LiHe₂⁶⁺ as a scalene triangle: a lower bound from the local energy, built term by term

An electron moves around these fixed nuclei, with positions (x, y, z) in bohr:
  1: charge 3 at (−0.22, 0.03, 0)
  2: charge 2 at (0.19, −0.12, 0)
  3: charge 2 at (0.53, 0.04, 0)
E is the ground-state energy. In atomic units, without the constant repulsion between the nuclei, H = −∇²/2 + V, where V is the sum over the nuclei of −(charge)/(distance from the nucleus). Write Δ for ∇².
A variational calculation with many Gaussians gives E ≈ −12.603 (computed). The task is to prove a lower bound without a basis set.

Terms that are alike share a coefficient, and are written as sums:
  Σ is over all the nuclei
  Σ_A is over nucleus 1
  Σ_B is over nucleus 2
  Σ_C is over nucleus 3
  Σ_K is over the pair (2, 3), 0.38 apart
  Σ_L is over the pair (1, 2), 0.44 apart
  Σ_M is over the pair (1, 3), 0.75 apart
  Σ_T is over the triple (1, 2, 3)
Inside a sum, a, b and d are the electron's distances from the first, second and third nucleus. So |∇a| = 1 and Δa = 2/a, and c = ∇a·∇b is the cosine of the angle between the directions to the two nuclei. Also r² = x² + y² + z².

The local energy of φ = exp(−S) is
  W = Hφ/φ = V + ΔS/2 − |∇S|²/2.
For any state ψ, integration by parts gives ⟨ψ|H − W|ψ⟩ = ∫|∇ψ − ψ∇φ/φ|²/2 ≥ 0, so E ≥ inf W (Barta's inequality). Here S must be finite inside the region. It may have cusps, but no kink across a surface, which would add a delta function to W. W is concave in the coefficients of S, so optimizing them is a convex problem with one constraint for each configuration, and only a few constraints are active. Adding a multiple of f to S changes W at the rate Δf/2 − ∇S·∇f. It can raise the best bound by at most its coefficient times the sum of these rates, weighted by the active constraints' Lagrange multipliers. Limits are for ε → 0⁺. Where W diverges, the constraint is that its leading coefficient is not negative, and the rates are those of that coefficient. The rates use the printed coefficients. Multipliers and optimized values are only computed. The multipliers add up to 1, apart from those where W diverges, and negligible ones are left out. “Proved” means that W ≥ the bound was verified for all configurations by interval arithmetic on boxes, with 1/r as a coordinate far away, and with each pole bounded through its coefficient. Proved bounds are rounded down, and the gaps and their percentages come from the bounds and E as printed.

Start with S = α Σ_A(a) + β Σ_B(a) + γ Σ_C(a), a product of orbitals on all the nuclei. W's poles at the nuclei must not be negative, so α ≥ 3, β ≥ 2 and γ ≥ 2. But far away all the ∇a are parallel, so |∇S|² tends to at least 49, and the best bound is only −49/2. S needs each cusp only near its own nucleus.

Each new term comes from a scan of simple ones, with additive constants sized from the variational calculation. Every candidate in turn is added, with all the coefficients roughly optimized, and one is picked by how close its bound comes to the computed E, with a penalty for a long formula. The other candidates shown are sampled afterwards, favouring those that gain, but leaving out any that beat it or nearly tie. Pairs of the candidates shown are tried too, though some may be skipped. A pair is kept only if it looks clearly better than those tried that include the term picked and have no tiny coefficient. The search also tries dropping a term that it added earlier, or changing any additive constant in it. These tries are reported only when they are adopted.

Round 1. About 320 candidates are tried for a term δf, including these:
  f = ln(Σ(exp(−2.5a))), for which, with m for the sum, ∇m = Σ((−2.5 exp(−2.5a))∇a), Δm = Σ((6.25 − 5/a) exp(−2.5a)) and Δf = Δm/m − |∇m|²/m².
  f = Σ_B(ln(1 + a)), Δf = Σ_B(2/(a(1 + a)) − 1/(1 + a)²).
  f = ln(Σ_A(exp(−4a)) + 0.7 Σ_B(exp(−4a)) + Σ_C(exp(−4a))).
  f = ln(Σ_A(exp(−1.5a)) + Σ_B(exp(−1.5a)) + 0.7 Σ_C(exp(−1.5a))).
With all the coefficients optimized again:
  f | best δ | bound
  ln(Σ(exp(−2.5a))) | −1.4 | −13.2
  Σ_B(ln(1 + a)) | 6.2 | −17.7
  ln(Σ_A(exp(−4a)) + 0.7 Σ_B(exp(−4a)) + Σ_C(exp(−4a))) | −0.61 | −13.3
  ln(Σ_A(exp(−1.5a)) + Σ_B(exp(−1.5a)) + 0.7 Σ_C(exp(−1.5a))) | −3.8 | −13.1
Keep ln(Σ_A(exp(−1.5a)) + Σ_B(exp(−1.5a)) + 0.7 Σ_C(exp(−1.5a))), so that S = α Σ_A(a) + β Σ_B(a) + γ Σ_C(a) + δ ln(Σ_A(exp(−1.5a)) + Σ_B(exp(−1.5a)) + 0.7 Σ_C(exp(−1.5a))).
With δ = −3.8, γ = −0.35, β = −0.75 and α = −0.1, E ≥ −13.08 is proved, which leaves a gap of 0.48 to the computed E.
At the optimum, the active constraints are:
  (1) (0.28, −0.27, 0.14), 0.22 from nucleus 2: multiplier 0.52
  (2) (−0.18, 0.16, 0.16), 0.21 from nucleus 1: multiplier 0.48

Round 2. About 250 candidates are tried for a term ηf, including these:
  f = ln(Σ(1/(1 + a))), for which, with m for the sum, ∇m = Σ((−1/(1 + a)²)∇a), Δm = Σ(2/(1 + a)³ − 2/(a(1 + a)²)) and Δf = Δm/m − |∇m|²/m².
  f = Σ_T(1/(a + b + d)).
  f = ln(Σ(1/(0.5 + a²))), for which, with m for the sum, ∇m = Σ((−2a/(0.5 + a²)²)∇a), Δm = Σ(8a²/(0.5 + a²)³ − 6/(0.5 + a²)²) and Δf = Δm/m − |∇m|²/m².
  f = Σ_L(a/(a + b)), Δf = Σ_L(2/(a(a + b)) − 2(2 + c)/(a + b)² − 2a/(b(a + b)²) + 4a(1 + c)/(a + b)³).
  f = x²/(0.05 + r²)², Δf = 2/(0.05 + r²)² − 28x²/(0.05 + r²)³ + 24r²x²/(0.05 + r²)⁴.
With all the coefficients optimized again:
  f | rates at (1), (2) | weighted sum | best η | bound
  ln(Σ(1/(1 + a))) | 0.25, 0.16 | 0.21 | 0.84 | −12.89
  Σ_T(1/(a + b + d)) | 2.9, 1.9 | 2.4 | 0.066 | −12.92
  ln(Σ(1/(0.5 + a²))) | −0.57, −0.53 | −0.55 | −0.35 | −12.88
  Σ_L(a/(a + b)) | 0.062, 0.59 | 0.32 | 0.055 | −13.05
  x²/(0.05 + r²)² | 12, 3.0 | 7.7 | no gain (meaning under about 1% of what is left to gain)
Keep ln(Σ(1/(0.5 + a²))), so that S = α Σ_A(a) + β Σ_B(a) + γ Σ_C(a) + δ ln(Σ_A(exp(−1.5a)) + Σ_B(exp(−1.5a)) + 0.7 Σ_C(exp(−1.5a))) + η ln(Σ(1/(0.5 + a²))).
With η = −0.36, δ = −3.8, γ = −0.5, β = −0.9 and α = −0.24, E ≥ −12.89 is proved, which leaves a gap of 0.29.
At the optimum, the active constraints are:
  (1) (0.14, −0.14, 0.38), 0.38 from nucleus 2: multiplier 0.59
  (2) (0.247, −0.234, 0.135), 0.19 from nucleus 2: multiplier 0.29
  (3) (−0.18, 0.12, 0), 0.098 from nucleus 1: multiplier 0.12
  (4) (0.53 + ε, 0.04, 0), on nucleus 3: εW → γ − 0.659δ − 2 (to three digits), multiplier 0.12

Round 3. About 240 candidates are tried for a term ζf, including these:
  f = ln(Σ(1/(0.2 + a))), for which, with m for the sum, ∇m = Σ((−1/(0.2 + a)²)∇a), Δm = Σ(2/(0.2 + a)³ − 2/(a(0.2 + a)²)) and Δf = Δm/m − |∇m|²/m².
  f = Σ_M(b/(0.3 + a)), Δf = Σ_M(2/(b(0.3 + a)) − 2b/(a(0.3 + a)²) − 2c/(0.3 + a)² + 2b/(0.3 + a)³).
  f = ln(Σ(1/(1 + a))).
One more from the sample is left out, because its weighted sum of rates is unreliable.
With all the coefficients optimized again:
  f | rates at (1), (2), (3), (4) | weighted sum | best ζ | bound
  ln(Σ(1/(0.2 + a))) | 2.9, 0.51, −8.7, −3.2 | 0.43 | no gain
  Σ_M(b/(0.3 + a)) | 0.87, 2.4, −17, 0.95 | −0.72 | no gain
  ln(Σ(1/(1 + a))) | 0.95, −0.25, −2.5, −0.44 | 0.14 | 1.0 | −12.789
Keep ln(Σ(1/(1 + a))), so that S = α Σ_A(a) + β Σ_B(a) + γ Σ_C(a) + δ ln(Σ_A(exp(−1.5a)) + Σ_B(exp(−1.5a)) + 0.7 Σ_C(exp(−1.5a))) + η ln(Σ(1/(0.5 + a²))) + ζ ln(Σ(1/(1 + a))).
With ζ = 1.04, η = −0.14, δ = −4.21, γ = −0.32, β = −0.797 and α = −0.14, E ≥ −12.794 is proved, which leaves a gap of 0.19.
At the optimum, the active constraints are:
  (1) (−0.13, 0.03, 0.45), 0.46 from nucleus 1: multiplier 0.46
  (2) (0.24, −0.15, 0.17), 0.18 from nucleus 2: multiplier 0.37
  (3) (−0.17, 0.09, 0.09), 0.12 from nucleus 1: multiplier 0.16
  (4) (−1/ε, 0.2/ε, 0), far away: multiplier 0.01
  (5) (0.53 + ε, 0.04, 0), on nucleus 3: εW → γ − 0.659δ − 0.435ζ − 2 (to three digits), multiplier 0.2

Round 4. About 230 candidates are tried for a term κf, including these:
  f = ln(Σ(a)), for which, with m for the sum, ∇m = Σ((1)∇a), Δm = Σ(2/a) and Δf = Δm/m − |∇m|²/m².
  f = Σ_K((a − b)³), Δf = Σ_K(−6a²/b + 30a + 6b²/a − 30b − 12ac + 12bc).
  f = xy/(0.5 + r²)², Δf = 24r²xy/(0.5 + r²)⁴ − 28xy/(0.5 + r²)³.
  f = ln(Σ_A(exp(−2.5a)) + Σ_B(exp(−2.5a)) + 0.1 Σ_C(exp(−2.5a))).
  f = Σ_L(1/(0.5 + ab)), Δf = Σ_L(−2a/(b(0.5 + ab)²) − 2b/(a(0.5 + ab)²) − 2c/(0.5 + ab)² + 2a²/(0.5 + ab)³ + 2b²/(0.5 + ab)³ + 4abc/(0.5 + ab)³).
With all the coefficients optimized again:
  f | rates at (1), (2), (3), (4), (5) | weighted sum | best κ | bound
  ln(Σ(a)) | −3.8, 1.6, 4.2, 0, 0.89 | −0.31 | −0.034 | −12.780
  Σ_K((a − b)³) | −0.17, −0.76, −0.19, 0, −0.42 | −0.47 | −0.15 | −12.733
  xy/(0.5 + r²)² | 0.17, 2.6, 2.3, 0, 0 | 1.4 | 0.014 | −12.778
  ln(Σ_A(exp(−2.5a)) + Σ_B(exp(−2.5a)) + 0.1 Σ_C(exp(−2.5a))) | 4.8, −3.3, −8.7, 13, −0.39 | −0.35 | −0.058 | −12.781
  Σ_L(1/(0.5 + ab)) | 3.9, −3.2, −7.2, 0, 0 | −0.54 | −0.034 | −12.780
Keep Σ_K((a − b)³), so that S = α Σ_A(a) + β Σ_B(a) + γ Σ_C(a) + δ ln(Σ_A(exp(−1.5a)) + Σ_B(exp(−1.5a)) + 0.7 Σ_C(exp(−1.5a))) + η ln(Σ(1/(0.5 + a²))) + ζ ln(Σ(1/(1 + a))) + κ Σ_K((a − b)³).
With κ = −0.15, ζ = 1.06, η = −0.15, δ = −4.24, γ = −0.365, β = −0.809 and α = −0.147, E ≥ −12.736 is proved, which leaves a gap of 0.13.
At the optimum, the active constraints are:
  (1) (−0.11, 0.08, 0.38), 0.40 from nucleus 1: multiplier 0.572
  (2) (−0.16, 0.07, 0.15), 0.17 from nucleus 1: multiplier 0.22
  (3) (0.195, −0.227, 0), 0.11 from nucleus 2: multiplier 0.13
  (4) (0.48, −0.04, 0), 0.094 from nucleus 3: multiplier 0.06
  (5) (−1/ε, 0.2/ε, 0), far away: multiplier 0.01
  (6) (0.25, −0.06, 0.2), 0.22 from nucleus 2: multiplier 0.008

Round 5. About 230 candidates are tried for a term νf, including these:
  f = (x³ − 3xy²)/(0.1 + r²)², Δf = −36x³/(0.1 + r²)³ + 108xy²/(0.1 + r²)³ + 24r²x³/(0.1 + r²)⁴ − 72r²xy²/(0.1 + r²)⁴.
  f = y²/(0.5 + r²)², Δf = 2/(0.5 + r²)² − 28y²/(0.5 + r²)³ + 24r²y²/(0.5 + r²)⁴.
  f = Σ_M((a − b)³), Δf = Σ_M(−6a²/b + 30a + 6b²/a − 30b − 12ac + 12bc).
  f = ln(0.5 + r²), Δf = 6/(0.5 + r²) − 4r²/(0.5 + r²)².
  f = Σ_T(abd/(a + b + d)²).
  f = ln(0.05 + r²), Δf = 6/(0.05 + r²) − 4r²/(0.05 + r²)².
With all the coefficients optimized again:
  f | rates at (1), (2), (3), (4), (5), (6) | weighted sum | best ν | bound
  (x³ − 3xy²)/(0.1 + r²)² | −0.67, 3.4, 55, −28, 0, −17 | 5.7 | no gain
  y²/(0.5 + r²)² | 1.9, 2.4, −3.6, 1.7, 0, 2.6 | 1.3 | 0.0022 | −12.731
  Σ_M((a − b)³) | −1.5, −1.1, 0.47, −6.8, 0, 1.2 | −1.4 | −0.0050 | −12.728
  ln(0.5 + r²) | −0.91, 2.9, 1.6, 0.93, 0, 1.6 | 0.39 | 0.028 | −12.728
  Σ_T(abd/(a + b + d)²) | −0.24, 0.19, 0.64, 1.1, −0.56, −0.054 | 0.048 | 0.27 | −12.727
  ln(0.05 + r²) | −7.7, 7.3, −0.36, −1.2, 0, −0.19 | −2.9 | −0.012 | −12.709
Keep ln(0.05 + r²), so that S = α Σ_A(a) + β Σ_B(a) + γ Σ_C(a) + δ ln(Σ_A(exp(−1.5a)) + Σ_B(exp(−1.5a)) + 0.7 Σ_C(exp(−1.5a))) + η ln(Σ(1/(0.5 + a²))) + ζ ln(Σ(1/(1 + a))) + κ Σ_K((a − b)³) + ν ln(0.05 + r²).
With ν = −0.012, κ = −0.17, ζ = 0.9, η = −0.12, δ = −4.06, γ = −0.31, β = −0.716 and α = −0.03, E ≥ −12.715 is proved, which leaves a gap of 0.11.

In all, S = −0.03 Σ_A(a) − 0.716 Σ_B(a) − 0.31 Σ_C(a) − 4.06 ln(Σ_A(exp(−1.5a)) + Σ_B(exp(−1.5a)) + 0.7 Σ_C(exp(−1.5a))) − 0.12 ln(Σ(1/(0.5 + a²))) + 0.9 ln(Σ(1/(1 + a))) − 0.17 Σ_K((a − b)³) − 0.012 ln(0.05 + r²)
gives E ≥ −12.715. The gap is 0.89% of the binding energy, −E.